Driven two-photon Jaynes–Cummings model: bounds on ⟨σz⟩

A doublet (σz = ±1, σ₊ = σ₋† = |↑⟩⟨↓|) couples to an untruncated oscillator a. In units of a's quantum,
H = a†a + 0.1σz + 0.25(a²σ₊ + a†²σ₋) + 1.5(σ₊ + σ₋).
Enclose ⟨σz⟩ in the lowest of the states that H connects to |0,↓⟩ (no quanta).

Bounds are rounded outwards (lower ones down, upper ones up), and pivots are rounded down. Widths come from the printed numbers.

a²σ₊ annihilates |0,↓⟩, and σ₊ and a†²σ₋ alternately generate |0,↓⟩, |0,↑⟩, |2,↓⟩, |2,↑⟩, |4,↓⟩, …. In this chain d(n) = ⟨n|H|n⟩ and β(n) = ⟨n−1|H|n⟩², counting sites from 0.
|2j,↓⟩: d(2j) = 2j − 0.1, β(2j) = 0.0625(2j)(2j−1).
|2j,↑⟩: d(2j+1) = 2j + 0.1, β(2j+1) = 2.25.
Thus d = −0.1, 0.1, 1.9, 2.1, 3.9, 4.1, 5.9, 6.1, … and β = 0, 2.25, 0.125, 2.25, 0.75, 2.25, 1.875, 2.25, ….

The lowest state is a trial state for H + εσz, whose lowest level therefore obeys E(ε) ≤ E(0) + ε⟨σz⟩. So E(0) is needed from above, and E(±ε) from below. The state ψ = (100, −95, 12, −5, 1) has Σψ² = 19195 and Σdψ² = −1000 + 902.5 + 273.6 + 52.5 + 3.9 = 232.5, and the links subtract 2(9500√2.25 + 1140√0.125 + 60√2.25 + 5√0.75) ≥ 29494.7, so ⟨H⟩ ≤ (232.5 − 29494.7)/19195 ≤ −1.5244. Its own value of σz, (−10000 + 9025 − 144 + 25 − 1)/19195 ≈ −0.0570, is no bound.

For ε = 0.05, d(2j) = 2j − 0.15 and d(2j+1) = 2j + 0.15. For any weight q > 0, a link can lower the energy by at most qψ(n)² + (β/q)ψ(n−1)², by a completed square. So H ≥ diag R, with R(n) = d(n) − q(n) − β(n+1)/q(n+1) and q(0) = 0. The weights q(2j) = 0.625(2j) and q(2j+1) = 3 give
R(2j) = 2j − 0.15 − 0.625(2j) − 0.75 = 0.75j − 0.9,
R(2j+1) = 2j + 0.15 − 3 − 0.1(2j+1) = 1.8j − 2.95.
Beyond site 4, R(n) ≥ R(5) = 0.65 ≥ x = −1.5283, so there the pivots of H − x, eliminated inwards by p(n) = d(n) − x − β(n+1)/p(n+1), are at least q(n). From q(5) = 3, rounding down:
p(4): 5.3783 − 2.25/3 → 4.6283
p(3): 3.6783 − 0.75/4.6283 → 3.5162
p(2): 3.3783 − 2.25/3.5162 → 2.7384
p(1): 1.6783 − 0.125/2.7384 → 1.6326
p(0): 1.3783 − 2.25/1.6326 → 0.0001
All are positive, so E(0.05) ≥ −1.5283.

For ε = −0.05, d(2j) = 2j − 0.05 and d(2j+1) = 2j + 0.05. The same q gives R(2j) = 0.75j − 0.8 and R(2j+1) = 1.8j − 3.05. Beyond site 4, R(n) ≥ R(5) = 0.55 ≥ x = −1.5226, and from q(5) = 3:
p(4): 5.4726 − 2.25/3 → 4.7226
p(3): 3.5726 − 0.75/4.7226 → 3.4137
p(2): 3.4726 − 2.25/3.4137 → 2.8134
p(1): 1.5726 − 0.125/2.8134 → 1.5281
p(0): 1.4726 − 2.25/1.5281 → 0.0001
So E(−0.05) ≥ −1.5226.

Hence ⟨σz⟩ ≥ (−1.5283 + 1.5244)/0.05 = −0.078 and ⟨σz⟩ ≤ (−1.5244 + 1.5226)/0.05 = −0.036. With more digits in the energies:
last site kept | ε | lower | upper | width/range of σz
2 | ±0.1 | −0.14 | 0.03 | 0.085
2 | ±0.01 | −0.55 | 0.43 | 0.49
2 | ±0.001 | −4.89 | 4.77 | 4.8
4 | ±0.1 | −0.091 | −0.024 | 0.034
4 | ±0.01 | −0.064 | −0.050 | 0.0070
4 | ±0.001 | −0.090 | −0.025 | 0.033
8 | ±0.1 | −0.090 | −0.024 | 0.033
8 | ±0.01 | −0.0607 | −0.0540 | 0.0034
8 | ±0.001 | −0.05769 | −0.05703 | 3.3e-4

The curvature −E″(0) ≈ 0.65 adds about 0.65|ε| to the width at small ε, while errors in the energies are divided by |ε|. From the row with last site 8 and ε = ±0.001, −0.05769 ≤ ⟨σz⟩ ≤ −0.05703.